Temple's bound with a proved gap for a C₈H₈ dianion with one square in the Hubbard model

The neutral parent is C₈H₈, with the SMILES C=CC=CC1=CC=C1. Its eight carbons, numbered in that order, have one π orbital each, and the eight bonds are 1–2–…–8 and 5–8. The Hamiltonian is H = −t Σ hᵢⱼ + U Σ nᵢ↑nᵢ↓, where hᵢⱼ = Σσ (c†ᵢσ cⱼσ + h.c.) hops along a bond. Here t = 1 and U = 0.5, so energies are in units of t.

With 10 π electrons and total spin 0, this finite lattice model has 1,176 multiplets, with energies E₀ ≤ E₁ ≤ …. We bound E₀ from both sides, using only products of the Hamiltonian with vectors.

Bounds are rounded outwards: lower ones (including Temple's ρ) down, and upper ones (the mean energies) up. Differences and percentages come from the printed numbers.

Temple's inequality says that a state with mean energy m and variance σ² gives E₀ ≥ m − σ²/(ρ − m), provided that m < ρ ≤ E₁. It follows from ⟨(H − E₀)(H − ρ)⟩ ≥ 0. A Ritz value for E₁ is an upper bound, so it can't serve as ρ. But the repulsion is positive, so no level Eⱼ falls as U grows, and at U = 0 all are known. The Hückel levels are ±2.1940, ±1.5904, ±0.8106 and 0 (twice). Listing their occupations from the lowest up, the free singlets begin:

level | occupations | energy
E₀ | 22222 | −9.1900
E₁–E₂ | 222121, 222211 | −8.3794
E₃–E₄ | 2221201, 2222101 | −7.5996
E₅–E₈ | 222112, 222022, 222202, … | −7.5688
E₉–E₁₀ | 22212001, 22221001 | −6.9960

The free E₁ gives ρ = −8.380, but at U = 0.5 the best trial state has m = −7.6285267, which is above it. So start from E₉ ≥ −6.996 and raise U in steps, with the start and the steps planned from the numerical low spectrum up to the final U. Eⱼ ≥ x means that at most j levels lie below x, so finding i of them in a window under x leaves at most j − i below the window, there and at all larger U. Residuals verify each value to 10⁻⁴ (<0.01 s in all, without the planning).

U | known | eigenvalues found below that | conclusion
0.15 | E₉ ≥ −6.996 | −7.0400, −7.0514, −7.0905, −7.1176, −7.1213, −7.1461 | E₃ ≥ −7.147
0.35 | E₃ ≥ −7.147 | −7.2566, −7.3316 | E₁ ≥ −7.332

So ρ = −7.332 is valid at U = 0.5, whereas such a chain from E₃ is estimated to end near −7.78. The trial states are Lanczos vectors grown from the free ground singlet, which has Σ⟨nᵢ↑nᵢ↓⟩ = 4×0.391 + 2×0.250 + 2×0.562 = 3.188, and so m ≈ −9.1900 + 0.5×3.188. The tridiagonal matrix begins with −7.60, −2.40, −1.60, −0.67, 1.84 on its diagonal and 0.39, 1.74, 2.54, 3.75 beside it. Lehmann's bound is Temple's for the vector of the same Krylov space that makes it highest. Widths are shares of the 0.0325 that m gains in all.

Lanczos steps | m ≥ E₀ | σ² | ρ − m | Temple | width | Lehmann | width
0 | −7.596 | 0.148 | 0.264 | −8.16 | 1735% | −8.16 | 1735%
1 | −7.6245 | 0.0164 | 0.2925 | −7.681 | 174% | −7.675 | 155%
2 | −7.6275 | 0.00353 | 0.2955 | −7.640 | 38% | −7.6372 | 30%
3 | −7.62819 | 0.001484 | 0.29619 | −7.6333 | 16% | −7.6315 | 10%
4 | −7.6284 | 0.000496 | 0.2964 | −7.6301 | 5.2% | −7.6295 | 3.4%
6 | −7.6285169 | 0.0000632 | 0.2965169 | −7.62874 | 0.69% | −7.62866 | 0.44%
8 | −7.6285267 | 0.0000023 | 0.2965267 | −7.628535 | 0.026% | −7.628534 | 0.022%

Taking E₀ ≈ −7.6285267, after one step the upper bound is off by 0.0040 and Temple's by 0.052. The inequality allows the admixed states to sit at ρ, 0.297 above E₀, while their typical excitation energy σ²/(m − E₀) is 0.0164/0.0040 ≈ 4.1. The numerical E₁ ≈ −6.892 in place of ρ would narrow Temple's last bracket by a factor of 2.48. Temple's last bound is −7.628535, and Lehmann's best gives −7.628534 ≤ E₀ ≤ −7.6285267. This singlet is nondegenerate, with the next at least 0.2965267 higher.